C–H stretches of the cyanomethyl radical with 2 quanta

In the cyanomethyl radical (SMILES [CH2]C#N), take 2 C–H bonds that share their C atom, and no other motion. With Δrᵢ a bond's extension and Morse parameters a = 1.91 Å⁻¹, let xᵢ = aᵢΔrᵢ ∈ ℝ, pᵢ = −i∂/∂xᵢ and yᵢ = 1 − exp(−xᵢ). Masses, angles and B3LYP/def2-SVP force constants, rounded, give in cm⁻¹

H = 66.1(p₁² + p₂²) − 5.06p₁p₂ + 39300(y₁² + y₂²) + 40y₁y₂.

With eigenvalues E₀ ≤ E₁ ≤ … counted by multiplicity, enclose the cluster E₃ to E₅, in which the bonds share 2 quanta. All claims are about this model, not about experiment.

Bounds, including derived ones and the highest Ritz value, are rounded outwards (lower ones down, upper ones up), and the fraction paid for each cross term is rounded up. Percentages come from the printed numbers.

Uncoupled, the Morse levels are 3223.495(v + ½) − 66.1(v + ½)². In products of those states the cluster's diagonal energies are 9240.9 for |20⟩, |02⟩; 9373.2 for |11⟩. Moving one quantum gives elements such as ⟨20|H|11⟩ = −78.2; for harmonic bonds 1 and 2 with a single quantum it would be −2.53·24.38 + 20/24.38 = −60.9, where 24.38 is √(39300/66.1). The eigenvalues of this block are the usual local-mode estimate, and are not bounds.

To count levels, pay for each cross term out of its two squares (2|ab| ≤ a² + b²). That leaves 0.961 of the pᵢ² terms and 0.999 of the yᵢ² terms, so H is at least a sum of Morse oscillators with levels 3158.431(v + ½) − 63.5221(v + ½)². It gives E₃ ≥ 9062.4, which is 112 too low. But it has just 6 states with at most 2 quanta, and the lowest of the others, |03⟩, proves E₆ ≥ 11839.6.

That is 2404 above the highest Ritz value in those 6 products, 9435.72, so Temple's inequality, with that Ritz vector's variance, gives E₅ ≥ 9430.42. For the other levels it would divide by spacings inside the cluster. Lehmann's method needs only the outer gap: if (H − λ)(H − 11839.6) is negative on a j-dimensional space, then E_(6−j) > λ. The table gives the distance between Lehmann's and Ritz's bounds before rounding, for three levels and for the widest in the cluster, which is also given relative to the cluster's spread of 259.

quanta in the basis | functions | E₀ | E₃ | E₅ | widest | widest/spread | time
≤ 2 | 6 | 0.035 | 4.4 | 5.3 | 5.3 | 2.0% | 20 ms
≤ 4 | 15 | 0.00021 | 0.79 | 0.33 | 0.79 | 0.31% | 20 ms
≤ 6 | 28 | 3.2×10⁻⁶ | 0.0091 | 0.0051 | 0.0091 | 0.0035% | 30 ms
≤ 8 | 45 | 1.5×10⁻⁷ | 0.00019 | 0.00014 | 0.00020 | 7.7×10⁻⁵% | 30 ms

The best enclosures are 3189.87202 ≤ E₀ ≤ 3189.87203 and the following. The last column is the Ritz state's weight on products with all quanta in one bond, uncertified.

level | enclosure | block's eigenvalue | which is | weight
E₃ | [9174.70743, 9174.70762] | 9176.48 | too high | 0.76
E₄ | [9241.43045, 9241.43066] | 9243.26 | too high | 1.00
E₅ | [9433.52102, 9433.52118] | 9435.29 | too high | 0.24

The same calculation encloses the lower clusters. The lowest 2 levels of a cluster span [114.33, 114.34] with 1 quantum and [66.722, 66.724] with 2. So for these C–H bonds the span provably shrinks from 1 to 2 quanta.

Gaps and ratios use the printed bounds unless stated. Intermediate decimals and uncertified values are each rounded from full precision.